Sturmian bounds for H₇⁶⁺ as a piece of the body-centred cubic lattice

Nuclei 1–7, each of charge 1, are fixed at (0,2,1), (1,1,0), (1,3,0), (2,0,1), (3,1,0), (3,3,0) and (4,2,1), in units of 2/√3. An electron in ℝ³, at distances r₁, …, r₇ from them, has H = −½Δ − 1/r₁ − … − 1/r₇ in atomic units. We enclose its ground energy E.

Bounds are rounded outwards (lower ones down, upper ones up), and the ratios Mv/v up for E's lower bound and down for its upper one. Gaps and percentages of −E come from the printed bounds.

The point group Cs makes the sites within {1,7}, {2,5} and {3,6} equivalent. The table gives the distances Rᵢⱼ, the potential of the other charges Zⱼ, and ⟨H⟩ (rounded up) in each nucleus's own 1s orbital. Distances, overlaps and matrices are shown rounded, but used unrounded.
site | to 1 | to 2 | to 3 | to 4 | to 5 | to 6 | to 7 | Σ Zⱼ/Rᵢⱼ | 1s energy
1 | 0 | 2 | 2 | 3.27 | 3.83 | 3.83 | 4.62 | 2.04 | −2.48
2 | 2 | 0 | 2.31 | 2 | 2.31 | 3.27 | 3.83 | 2.43 | −2.84
3 | 2 | 2.31 | 0 | 3.83 | 3.27 | 2.31 | 3.83 | 2.19 | −2.63
4 | 3.27 | 2 | 3.83 | 0 | 2 | 3.83 | 3.27 | 2.13 | −2.57
Site 2 gives E ≤ −2.84, and merging all 7 units of charge gives E ≥ −24.5.

In the inner product of −½Δ + k²/2, k/rᵢ = Σₙ Pᵢₙ/n, where Pᵢₙ projects on the n² Sturmians of shell n about site i (hydrogen orbitals, all with exponent k). So H ≥ −k²/2 exactly when K = Σ ZᵢPᵢₙ/n is at most k (Birman–Schwinger). Past shell N, replacing 1/n by 1/(N+1) raises K and gives a lower bound on E, while replacing it by 0 gives an upper bound. As Σₙ Pᵢₙ = 1, either leaves a finite matrix.

For N = 1, K ≤ 3.5 + ½Σ ZᵢPᵢ₁, and that sum's nonzero eigenvalues are those of Mᵢⱼ = S(Rᵢⱼ)Zⱼ, with the overlap S(R) = (1+kR)e^(−kR). For a positive v, the top one lies between the least and greatest (Mv)ᵢ/vᵢ (Collatz–Wielandt). At k = 4.1, S(2) = 0.0025, S(2.31) = 0.00081 and the rest are under 0.0005. With v = 1 the greatest ratio is 1.007. So K ≤ 3.5 + 1.007/2 ≤ 4.1, and E ≥ −8.405.
For the upper bound, K ≥ Σ ZᵢPᵢ₁. At k = 1.53, S(2) = 0.190, S(2.31) = 0.132, S(3.27) = 0.041, S(3.83) = 0.020 and S(4.62) = 0.0069. Here are M, with its columns summed over equivalent sites, and a v:
M | 1,7 | 2,5 | 3,6 | 4 | v | Mv/v
1 | 1.007 | 0.210 | 0.210 | 0.041 | 3 | 1.537
2 | 0.210 | 1.132 | 0.173 | 0.190 | 4 | 1.562
3 | 0.210 | 0.173 | 1.132 | 0.020 | 3 | 1.592
4 | 0.081 | 0.381 | 0.039 | 1 | 3 | 1.627
So K reaches 1.537 ≥ 1.53, and E ≤ −1.17045.

More shells, with k tuned, give these bounds in interval arithmetic. Only functions invariant under Cs are needed, as the ground state is positive.
N | functions | tail 7/(N+1) | lower | upper | gap/(−E) | time
1 | 4 | 7/2 | −8.02 | −1.20 | 214% | 40 ms
2 | 19 | 7/3 | −4.61 | −1.82 | 88% | 30 ms
3 | 52 | 7/4 | −3.56 | −2.41 | 36% | 30 ms
4 | 110 | 7/5 | −3.30 | −2.85 | 14% | 50 ms
6 | 329 | 1 | −3.206 | −3.141 | 2.0% | 0.2 s
8 | 732 | 7/9 | −3.194 | −3.171 | 0.72% | 0.7 s
11 | 1804 | 7/12 | −3.1887 | −3.1802 | 0.27% | 5.4 s
From N = 6 to 11 the gap falls like N^−3.4. The upper bound passes site 2's −2.84 by N = 4. An uncertified Ritz calculation in 337 Gaussians gives −3.1856.

A cut only misprices the weight beyond it. Here, uncertified, are the N = 11 trial state's weights ⟨Pᵢₙ⟩ in percent, the Gaussians' ⟨1/rᵢ⟩ = −∂E/∂Zᵢ, and the same derivative of the N = 2 lower bound.
site | n=1 | 2 | 3 | 4 | 5 | 6 | n>6 | ⟨1/rᵢ⟩ | at N=2
1 | 3.2 | 9.5 | 20.7 | 26.5 | 20.3 | 11.3 | 8.5 | 0.420 | 1.16
2 | 19.2 | 26.9 | 26.1 | 17.4 | 6.8 | 1.8 | 1.8 | 0.706 | 1.40
3 | 5.7 | 13.1 | 23.8 | 27.9 | 18.7 | 6.7 | 4.1 | 0.480 | 1.11
4 | 7.0 | 17.3 | 29.8 | 27.1 | 12.1 | 3.7 | 3.0 | 0.529 | 1.27
So ⟨−½Δ⟩ ≈ −3.186 + 2×0.420 + 2×0.706 + 2×0.480 + 0.529 ≈ 0.56. Cutting only some sites from 8 shells to 2 drops the lower bound from −3.194 to −3.506 for {1,7} (9.8% of −E), −3.493 for {3,6} (9.4%), −3.326 for {2,5} (4.2%) and −3.296 for {4} (3.2%).

Changing the charge of {3,6}, at N = 8:
charge | E
0.25 | [−2.580, −2.561]
0.5 | [−2.770, −2.749]
0.75 | [−2.971, −2.949]
1 | [−3.194, −3.171]
1.25 | [−3.466, −3.434]
1.5 | [−3.837, −3.764]
E is concave in it, with slope −2⟨1/r₃⟩. So the chords from 1 to 0.5 and 1.25 prove 0.40 ≤ ⟨1/r₃⟩ ≤ 0.590.